How much charge puts NeN¹⁶⁺'s 4fφ level at −50/9?

An electron in ℝ³ has H = −½Δ − λ(10/r_A + 7/r_B) in atomic units, with A and B fixed 0.3 apart. 4fφ is the lowest level with axial angular momentum 3. We enclose the coupling λ at which its energy is −50/9.

Bounds are rounded outwards (lower ones down, upper ones up), and the denominator ⟨P·WP⟩ is rounded down. Gaps come from the printed bounds.

Put ξ = (r_A+r_B)/0.3, η = (r_B−r_A)/0.3 and ψ = (x+iy)³e^(−0.5ξ)P(ξ,η), with AB along z. Times 2r_Ar_B, the equation becomes LP = λWP, with W = 5.1ξ + 0.9η ≥ 4.2 and
LP = −(ξ²−1)(P_ξξ − P_ξ) − 8ξ(P_ξ − 0.5P) − (1−η²)(P_ηη − 0.25P) + 8ηP_η.
L is symmetric for the weight [(ξ²−1)(1−η²)]³e^(−ξ), under which ξ and η are independent, with ⟨ξ⟩ = 266/37, ⟨ξ²⟩ = 2165/37, ⟨ξ³⟩ = 19714/37, ⟨ξ⁴⟩ = 198773/37, ⟨η²⟩ = 1/9, ⟨η⁴⟩ = 1/33 and ⟨η⁶⟩ = 5/429.

λ is the lowest eigenvalue of this problem, and Temple's bound needs a floor ρ under the second. The values of 1/λ are the eigenvalues of the attraction relative to −½Δ + 50/9. For one charge Z they are (3/10)Z times 1/4 (once), 1/5, 1/6, …, from hydrogen's levels at m = 3. By Weyl's inequality, the sum's second is at most A's second plus B's first. So 1/λ₂ ≤ (3)(1/5) + (21/10)(1/4), and ρ = 8/9 will do. Adding the two top ones already gives λ ≥ 40/51.

L acts as
L(1) = 0.25 + 4ξ − 0.25η²,
L(η) = 8.25η + 4ξη − 0.25η³,
L(ξ) = −1 − 7.75ξ + 5ξ² − 0.25ξη²,
so P = 200 + ξ + 17η has LP = 49 + 792.25ξ + 140.25η + 5ξ² + 68ξη − 50η² − 0.25ξη² − 4.25η³ and WP = 1020ξ + 180η + 5.1ξ² + 87.6ξη + 15.3η².
Then ⟨P·LP⟩/⟨P·WP⟩ ≈ 1.2568077×10⁶/1590561.2, the mean, is between 0.790166 and 0.790167, so λ ≤ 0.790167. The residual f = LP − 0.79WP is
49 − 13.55ξ − 1.95η + 0.971ξ² − 1.204ξη − 62.087η² − 0.25ξη² − 4.25η³.
Averaged over η, f² is about 1842.9 − 1141.9ξ + 266.28ξ² − 26.368ξ³ + 0.94284ξ⁴, and its exact coefficients give ⟨f²⟩ ≤ 231. The variance is at most ⟨f²/W⟩/⟨P·WP⟩, and W ≥ 4.2 puts that under 231/(4.2×1590561.2) ≤ 3.46×10⁻⁵. Temple's bound, mean − variance/(ρ − mean), is λ ≥ 0.790166 − 3.46×10⁻⁵/(8/9 − 0.790167) ≥ 0.78981.

Goerisch's device recovers what W ≥ 4.2 wastes: for any polynomial w, ⟨f²/W⟩ ≤ 2⟨fw⟩ − ⟨Ww²⟩ + ⟨(f−Ww)²⟩/4.2. From 55.0 at w = 0, the best w of degrees (0,1) in ξ and η gives 48.6 (λ ≥ 0.789856), (1,2) gives 13.7 (λ ≥ 0.790078), (1,4) gives 13.7 (λ ≥ 0.790078), (2,6) gives 7.36 (λ ≥ 0.790119) and (4,8) gives 5.35 (λ ≥ 0.790131).

At w = 0, dropping any term but the 200 from 200 + ξ + 17η leaves [0.7863, 0.7904] without 17η and [0.78967, 0.79019] without ξ.

Lehmann's method maximizes Temple's bound over all P of given degrees in ξ and η, still with ρ = 8/9. The small w has the same degrees as P, and the large w, which the gap refers to, one more in ξ and two more in η. Each row raises whichever degree turns out to help more.
degrees | λ ≥ (small w) | λ ≥ (large w) | λ ≤ | gap/λ | time
(0,0) | 0.78622 | 0.78968 | 0.79038 | 0.089% | 1 ms
(0,1) | 0.78971 | 0.79005 | 0.79019 | 0.018% | 2 ms
(1,1) | 0.789987 | 0.790122 | 0.790163 | 0.0052% | 4 ms
(2,1) | 0.790033 | 0.790138 | 0.790161 | 0.0029% | 9 ms
(2,2) | 0.7901414 | 0.7901508 | 0.7901580 | 0.00091% | 20 ms
(3,2) | 0.7901524 | 0.7901552 | 0.7901577 | 0.00032% | 30 ms
(4,2) | 0.79015557 | 0.79015664 | 0.79015759 | 0.00012% | 40 ms
(5,2) | 0.79015663 | 0.79015716 | 0.79015758 | 5.3×10⁻⁵% | 70 ms

By scaling, charges 10 and 7 at the distance 0.3λ have the energy (−50/9)/λ². By the virial theorem, distance times energy falls as they part, so NeN¹⁶⁺ at 0.3 has 4fφ below (−50/9)/0.790158 ≤ −7.030.